Ground-state bootstrap of a double well coupled to three harmonic modes

On the whole of ℝ⁴, with ħ = 1, H = ½(p_x² + p_y² + p_z² + p_w²) + V and
  V = 0.25(x² − 3)² + 0.25(y − x²/4)² + 2(z − x²/4)² + w² + 0.5x²w².
Bound the ground energy E₀ on both sides.

Bounds, including derived ones, are rounded outwards (lower ones down, upper ones up). Widths and growth factors come from the printed numbers, and keep two significant digits.

Expanded, V = 0.390625x⁴ + 0.5x²w² − 0.125x²y − x²z − 1.5x² + 0.25y² + 2z² + w² + 2.25. The ground state is invariant under w → −w and x → −x. The partial derivatives of V are
  V_x = 1.5625x³ + xw² − 0.25xy − 2xz − 3x
  V_y = −0.125x² + 0.5y
  V_z = −x² + 4z
  V_w = x²w + 2w
Stationarity, ⟨[H, O]⟩ = 0, gives
  O = xp_x: ⟨p_x²⟩ = (25⟨x⁴⟩ + 16⟨x²w²⟩ − 4⟨x²y⟩ − 32⟨x²z⟩ − 48⟨x²⟩)/16
  O = yp_y: ⟨p_y²⟩ = −0.125⟨x²y⟩ + 0.5⟨y²⟩
  O = zp_z: ⟨p_z²⟩ = −⟨x²z⟩ + 4⟨z²⟩
  O = wp_w: ⟨p_w²⟩ = ⟨x²w²⟩ + 2⟨w²⟩
  O = p_y: −0.125⟨x²⟩ + 0.5⟨y⟩ = 0
  O = p_z: −⟨x²⟩ + 4⟨z⟩ = 0
So E₀ = ⟨ε⟩, with ε = 1.171875x⁴ + 1.5x²w² − 0.3125x²y − 2.5x²z − 3x² + 0.5y² + 4z² + 2w² + 2.25.

Every state has ⟨O†O⟩ ≥ 0, and the ground state also has ⟨O†[H, O]⟩ ≥ 0, as O cannot lower its energy. For O = ∂_x + W, with a polynomial W, these are ⟨P⟩ ≥ 0 and ⟨N⟩ ≥ 0, where
  P = xV_x + W² − W_x, N = ½V_xx − 2WV_x + 0.5|∇W|², and likewise in the other variables.

From below:
  O = ∂_x + 0.2x: P₁ = 1.5625x⁴ + x²w² − 0.25x²y − 2x²z − 2.96x² − 0.2
  O = ∂_y + 0.7y − 0.2x²: P₂ = 0.04x⁴ − 0.405x²y + 0.99y² − 0.7
  O = ∂_z + 2z − 0.5x²: P₃ = 0.25x⁴ − 3x²z + 8z² − 2
  O = ∂_w + 1.4w: P₄ = x²w² + 3.96w² − 1.4
  ε − 0.5P₁ − 0.5P₂ − 0.5P₃ − 0.5P₄ = 0.245625x⁴ + 0.5x²w² + 0.015x²y − 1.52x² + 0.005y² + 0.02w² + 4.4
This equals 1.9 + 0.02w² + 0.5x²w² + vᵀGv, where the positive pivots of G's Gaussian elimination show that it is a sum of squares:
  v = (y, x², 1), G = [0.005, 0.0075, 0; 0.0075, 0.245625, −0.76; 0, −0.76, 2.5], pivots ≈ 0.0050, 0.23, 0.036
Hence E₀ ≥ 1.9.

From above:
  O = ∂_x + 1.3x: N₅ = −4.0625x⁴ − 2.6x²w² + 0.65x²y + 5.2x²z + 10.14375x² + 0.5w² − 0.125y − z − 0.655
  O = ∂_y + 0.7y: N₆ = 0.175x²y − 0.7y² + 0.495
  O = ∂_z + 2z: N₇ = 4x²z − 16z² + 4
  O = ∂_w + 1.7w: N₈ = −3.4x²w² + 0.5x² − 6.8w² + 2.445
  −ε − 0.289N₅ − 0.721N₆ − 0.251N₇ − 0.316N₈ − 0.077V_y − 0.072V_z = 0.0021875x⁴ + 0.3258x²w² − 0.001525x²y − 0.0068x²z − 0.00791875x² + 0.0047y² + 0.016z² + 0.0043w² − 0.002375y + 0.001z − 4.19422
This equals −4.23 + 0.0043w² + 0.3258x²w² + vᵀGv:
  v = (z, y, x², 1), G = [0.016, 0, −0.0034, 0.0005; 0, 0.0047, −0.0007625, −0.0011875; −0.0034, −0.0007625, 0.0021875, −0.003959375; 0.0005, −0.0011875, −0.003959375, 0.03578], pivots ≈ 0.016, 0.0047, 0.0013, 0.023
Hence E₀ ≤ 4.23.

Give weight 1 to x and w and weight 2 to y, z and each momentum. Both conditions, for all O up to a total weight, and stationarity, for products of two such O, form a semidefinite program in the moments. Its least and greatest ⟨H⟩ bound E₀, and its duals are checked exactly. The width between the bounds is relative to the zero-point energy, E₀ − min V ≈ 3.59.

constraints | free moments | lower | upper | width | seconds
⟨V⟩ with position moments only | 14 | 0 | none | — | 0.06
weight 2, without ⟨O†[H, O]⟩ ≥ 0 | 11 | 2.10 | none | — | 0.09
weight 2 (12 operators) | 11 | 2.10 | 4.19 | 0.58 | 0.1
weight 3 (28 operators) | 36 | 3.47 | 3.98 | 0.14 | 0.3
weight 4 (72 operators) | 87 | 3.58454 | 3.628 | 0.012 | 3
weight 5 (144 operators) | 226 | 3.585151 | 3.58551 | 1.0×10⁻⁴ | 51

Trial states give E₀ ≤ 3.72 (Hartree product) and E₀ ≤ 3.585195 (26 oscillator states a variable). The bootstrap's upper bound passes the first at weight 4.

With constraints left out at weight 4, each bound's distance from the opposite end of the best interval, [3.585151, 3.585195], grows by the factor in brackets:

restriction | lower | upper
momenta appear in no product | 3.36 (×340) | 4.12 (×12)
no O above weight 2 mixes variables | 3.487 (×150) | 3.86 (×6.4)
⟨O†O⟩ only without momenta | 2.91 (×1000) | 3.656 (×1.7)
⟨O†[H, O]⟩ ≥ 0 only to weight 3, stationarity kept | 3.526 (×90) | 3.97 (×9.0)
no O of weight 4 acts on z | 3.5806 (×7.0) | 3.650 (×1.5)

The same constraints bound other means. The further columns are uncertified.

mean of | certified at weight 4 | a loose optimum at weight 2, without ⟨O†[H, O]⟩ ≥ 0 | Hartree product state
y | [0.468, 0.501] | 0.76 | 0.45
z | [0.468, 0.501] | 0.76 | 0.45
x² | [1.87, 2.01] | 3.03 | 1.79
y² | [0.952, 0.984] | 1.28 | 0.91
z² | [0.522, 0.553] | 0.82 | 0.45
w² | [0.2572, 0.2620] | 0.35 | 0.26
x²y² | [1.93, 2.13] | not fixed | 1.62
z²w² | [0.1289, 0.1345] | not fixed | 0.12
y²w² | [0.2447, 0.2484] | not fixed | 0.23

The covariance of x² and y² is in [−0.05, 0.35], which leaves its sign open. The variance of z is at least 0.27, so the dipole sum rule makes its polarizability at least 4 × 0.27² ≥ 0.291. The harmonic approximation min V + ½Σω, with min V ≈ 0 and ω ≈ 0.68, 1.52, 2.24, 3.33, gives 3.885, which is provably too high.